Glauber dynamics of a soft Widom–Rowlinson mixture on the breathing kagome lattice

Every site of the breathing kagome lattice (each site has 2 up-triangle bonds and 2 down-triangle bonds) has a particle A or B, or none (0). A configuration's weight has a factor 1/3 per up-triangle bond that joins A to B, 0 per down-triangle bond that joins A to B and 2/3 per particle. At rate 1 each site is redrawn given the rest. Bound the generator's least nonzero decay rate Δ, for all large periodic systems whose sides are multiples of 6 cells.

All bounds and ranges are rounded outwards (lower limits down, upper ones up). The percentage width comes from the printed bounds.

Dobrushin's bound. A one-site difference between two coupled copies heals at rate 1. It spreads to a neighbour no faster than its influence, the total variation by which it changes that neighbour's law. So Δ ≥ 1 − Σ influence. Throughout, outside neighbours are treated as independent, even if shared or adjacent, which only adds cases. A site's law, as one neighbour (the partner) changes, with one row for each value of its odds, up to symmetry:
other neighbours | odds A:0:B without the partner | odds if the partner is A, 0, B | influence
up-triangle bond:
up-triangle A, down-triangle AB | 0:1:0 | 0:1:0, 0:1:0, 0:1:0 | 0
up-triangle 0, down-triangle 00 | 2:3:2 | 6:9:2, 2:3:2, 2:9:6 | 4/17
up-triangle A, down-triangle AA | 2:3:0 | 2:3:0, 2:3:0, 2:9:0 | 12/55
up-triangle A, down-triangle 0B | 0:9:2 | 0:27:2, 0:9:2, 0:9:2 | 36/319
up-triangle A, down-triangle 00 | 6:9:2 | 18:27:2, 6:9:2, 2:9:2 | 140/611
down-triangle bond:
up-triangle A0, down-triangle B | 0:9:2 | 0:1:0, 0:9:2, 0:9:2 | 2/11
up-triangle AB, down-triangle 0 | 2:9:2 | 2:9:0, 2:9:2, 0:9:2 | 2/11
up-triangle 00, down-triangle 0 | 2:3:2 | 2:3:0, 2:3:2, 0:3:2 | 2/5
up-triangle AA, down-triangle A | 2:3:0 | 2:3:0, 2:3:0, 0:1:0 | 2/5
up-triangle A0, down-triangle 0 | 6:9:2 | 2:3:0, 6:9:2, 0:9:2 | 2/5
up-triangle AA, down-triangle B | 0:27:2 | 0:1:0, 0:27:2, 0:27:2 | 2/29
up-triangle AA, down-triangle 0 | 18:27:2 | 2:3:0, 18:27:2, 0:27:2 | 2/5
Here 1 − (2·4/17 + 2·2/5) is −23/85, so it fails.

Pairs. Minus the generator is a sum H of projectors hₓ = 1 − (conditional average over site x), which commute unless adjacent, so H² ≥ H + Σ{h,h′} over bonds. Also {h,h′} ≥ −c(h + h′), with c the two sites' maximal correlation given the rest. The largest distinct values:
bond | their odds without each other | joint weights | c²
up-triangle | 2:3:2, 2:3:2 | [[12,18,4], [18,27,18], [4,18,12]] | 16/289
down-triangle | 2:3:0, 0:3:2 | [[0,2,0], [0,3,2], [0,0,0]] | 4²/(2·5·5·2) = 4/25
So the largest c on each bond equals the largest influence, and this gains nothing on Dobrushin.

Clusters. A semidefinite program shares the products in H² among the bonds and the connected sets of k sites, so that each set's Σb{h,h′} + Σah is ≥ 0 for every boundary. Then Δ ≥ 1 − Σa, summed over the sets that contain a site.
k | shapes | boundary cases | Δ ≥ (each a constant) | Δ ≥ (each a depends on the neighbours) | unknowns in the latter | seconds
2 | 2 | 113 | fails (≈ −0.27) | fails (≈ −0.11) | 51 | 0.1
3 | 3 | 860 | fails (≈ −0.0021) | 0.105 | 206 | 3
Without the positive products of non-neighbours, k = 3 gives 0.104.

Upper bound. Δ ≤ ⟨H²⟩/⟨H⟩ for any test function. Take Σεₓuₓ, with u = 1, 0, −1 on A, 0, B and ε of one sign. With dₓ = hₓuₓ, the ratio is 1 + 2Σ_bonds Re(ε*ε′)⟨dd′⟩/Σ_sites |ε|²⟨d²⟩. Each average lies between its extremes over all boundary conditions of a surrounding patch:
patch | ⟨d²⟩ | ⟨dd′⟩ up-triangle | ⟨dd′⟩ down-triangle | Δ ≤
7 sites (0.02 s) | 0.268 to 0.39 | −0.0677 to −0.0306 | −0.129 to −0.051 | 0.582
10 sites (0.04 s) | 0.273 to 0.338 | −0.0518 to −0.0321 | −0.11 to −0.052 | 0.503
12 sites (0.2 s) | 0.273 to 0.313 | −0.0478 to −0.0321 | −0.0982 to −0.0543 | 0.448
Per cell, the last is 1 + (−6·0.0321 − 6·0.0543)/(3·0.313). So 0.105 ≤ Δ ≤ 0.448, a width of 77% of the upper bound.